The transverse-field Ising model on a polyhedron of 4 triangles, 2 quadrilaterals and 1 hexagon, at Γ = 1

With Pauli matrices on 8 sites, H = C − Γ Σ Xᵢ and C = Σ J ZᵢZⱼ over 13 bonds:
J = 1 on 1–2, 1–4, 1–8, 2–3, 2–4, 3–4, 3–6, 4–5, 5–6, 5–7, 5–8, 6–7, 7–8
Bound the lowest energy E₀.

Bounds are rounded outwards (lower ones down, upper ones up), and the values g(b) are rounded down before they are summed. Errors come from the printed bounds.

C is least, −9, in 2 configurations, such as {1,3,5,7} down, which frustrates 2–4, 5–7. So −9 − 8×1 = −17 ≤ E₀ ≤ −9. Give each site half of its bonds' energy, of size at most ½Σ|J|. Xᵢ anticommutes with that, so E₀ ≥ −6×√(1² + 1.5²) − 2×√(1² + 2²) ≥ −15.289. That ignores frustration. Sharing out only 0.6C, and bounding the rest by C's minimum, E₀ ≥ −0.4×9 − 6×√(1² + 0.9²) − 2×√(1² + 1.2²) ≥ −14.797.

No off-diagonal element is positive, so E₀ ≥ min Hψ/ψ over configurations, for any ψ > 0 (Barta). Take ψ = r^(C/2) with r = 0.701. If flipping site i raises C by 2bᵢ, then Hψ/ψ = Σ g(bᵢ) with g(b) = −b/2 − 0.701ᵇ, which is at least −2.242 at b = 4, −1.845 at 3, −1.492 at 2, −1.201 at 1, −1 at 0, −0.927 at −1, −1.035 at −2, −1.403 at −3, −2.142 at −4. The worst configuration at each value of C:
C | configurations | down spins of the worst | Hψ/ψ
−9 | 2 | {1,3,5,7} | 4g(3) + 2g(2) + 2g(1) ≥ −12.766
−7 | 4 | {1,3,5} | g(4) + 2g(3) + g(2) + 3g(1) + g(−1) ≥ −11.954
−5 | 20 | {1,3,7} | 3g(3) + 3g(1) + g(0) + g(−2) ≥ −11.173
−3 | 54 | {2,4,6} | 2g(3) + g(2) + 2g(1) + g(0) + g(−1) + g(−3) ≥ −10.914
−1 | 64 | {1,5} | g(4) + g(3) + g(1) + g(0) + 3g(−1) + g(−3) ≥ −10.472
1 | 44 | {1,3} | 2g(3) + g(1) + g(0) + 2g(−1) + g(−3) + g(−4) ≥ −11.29
3 | 28 | {2,4} | g(2) + 3g(1) + g(−2) + 3g(−3) ≥ −10.339
5 | 24 | {4} | g(4) + 3g(−1) + g(−2) + 3g(−3) ≥ −10.267
7 | 14 | {1} | g(3) + 2g(−1) + g(−2) + 3g(−3) + g(−4) ≥ −11.085
13 | 2 | {} | 6g(−3) + 2g(−4) ≥ −12.702
So Barta's bound is E₀ ≥ −12.766.

The eigenvector certifies −11.17154 ≤ E₀ ≤ −11.17153. It has mean X ≈ 0.56, and weight ≈ 0.47 on the 2 minima of C. Optimized Barta and Rayleigh bounds, with sizes counted after symmetry, and errors from that upper end relative to the 2.17153 that it gains below −9:
  log ψ ∝ C (1 parameter): −12.758 (73%) and −10.808 (17%)
  a weight per bond (5 parameters): −11.912 (34%) and −10.969 (9.3%)
  + ZᵢZⱼ at distance 2 (9 parameters): −11.442 (12%) and −11.133 (1.8%)
  + all ZᵢZⱼ (11 parameters): −11.352 (8.3%) and −11.145 (1.2%)
  + any function of each bᵢ (15 parameters): −11.275 (4.8%) and −11.156 (0.72%)
Minimizing ⟨H⟩ subject only to ⟨O†O⟩ ≥ 0 needs no enumeration. It gives −11.522 (16%; 36 moments) with O spanned by 1 and single Paulis, −11.522 (16%; 72 moments) with bond ZZ too and −11.198 (1.2%; 407 moments, 0.2 s) with all bond strings.

The two simple lower bounds at other fields, each retuned, with wC shared out among the sites and the rest bounded by C's minimum:
Γ | w | anticommutation ≥ | r | Barta ≥ | E₀ ≤
0.25 | 0.15 | −10.45 | 0.484 | −9.48 | −9.13
3 | 1 | −27.34 | 0.8602 | −26.24 | −24.97
10 | 1 | −81.07 | 0.9524 | −80.77 | −80.31